Ground state of 4 logarithmic charges on the half-line x > −4 beside 2 fixed charges

4 classical unit charges move on the half-line x > −4, with the pair energy −ln|x − x′|. Each also has the energy U(x) = x − 3 ln|x + 4| − (3/2) ln|x|, from a uniform field, a charge 3 fixed at −4 and a charge 3/2 fixed at 0. Find the lowest energy E₀, and how many charges lie on each side of 0.

Bounds, including the cost of any other n, are rounded outwards (lower ones down, upper ones up). Gaps come from the printed bounds.

With the order fixed, and the number n of charges left of 0, every term is convex, so the energy lies above its tangent plane and a stationary point is that sector's minimum. Following Stieltjes, let y = Π(x − x_i). The force on x_i from the other mobile charges is y″/(2y′), and must equal U′ = 1 − 3/(x + 4) − (3/2)/x. So (x² + 4x)y″ + (−2x² + x + 12)y′ vanishes at all 4 zeros of y, and is a multiple of y. The leading power fixes the factor as −8x + λ, with λ still free.

Moving −8xy to the left leaves a tridiagonal eigenvalue problem for λ:
1 ↦ 8x
x ↦ 6x² + x + 12
x² ↦ 4x³ + 4x² + 32x
x³ ↦ 2x⁴ + 9x³ + 60x²
x⁴ ↦ 16x⁴ + 96x³
The leading minors of λ minus this matrix, by the three-term recursion, are
λ
λ² − λ − 96
λ³ − 5λ² − 284λ + 384
λ⁴ − 14λ³ − 479λ² + 3180λ + 19584
λ⁵ − 30λ⁴ − 447λ³ + 11804λ² + 23232λ − 387072

The last has 5 real roots. Each gives a y with a different n, as isolating its zeros in interval arithmetic shows, so every sector is covered. Σx and E use the unrounded zeros.
λ | Σx | zeros | n | E, at least
−19.193 | 17.597 | 1.081, 2.75, 5.136, 8.63 | 0 | −22.4004
−6.373 | 11.187 | −2.547, 1.796, 4.209, 7.728 | 1 | −26.0400
5.49 | 5.255 | −2.874, −1.728, 3.117, 6.74 | 2 | −26.735082
17.931 | −0.966 | −3.073, −2.178, −1.118, 5.402 | 3 | −24.6420
32.145 | −8.073 | −3.222, −2.485, −1.625, −0.74 | 4 | −19.4582
Each sector attains its E, so −26.735082 ≤ E₀ ≤ −26.735081, with n = 2. Any other n costs at least 0.69 more. For n = 2, y ≈ x⁴ − 5.255x³ − 19.39x² + 47.74x + 104.3.

Cluster bounds, for comparison. Averaging over all subsets of m charges, E is 12/(m(m − 1)) times the mean energy of a subset in the weaker field tU, with t = (m − 1)/3. The same equation gives a subset's minimum. The last column is the gap per pair, relative to the unit coupling.
m | t | best positions | minimum | factor | lower bound | gap
2 | 1/3 | −2.493, 5.232 | −5.04840 | 6 | −30.291 | 59%
3 | 2/3 | −2.535, 2.536, 6.87 | −13.82892 | 2 | −27.658 | 15%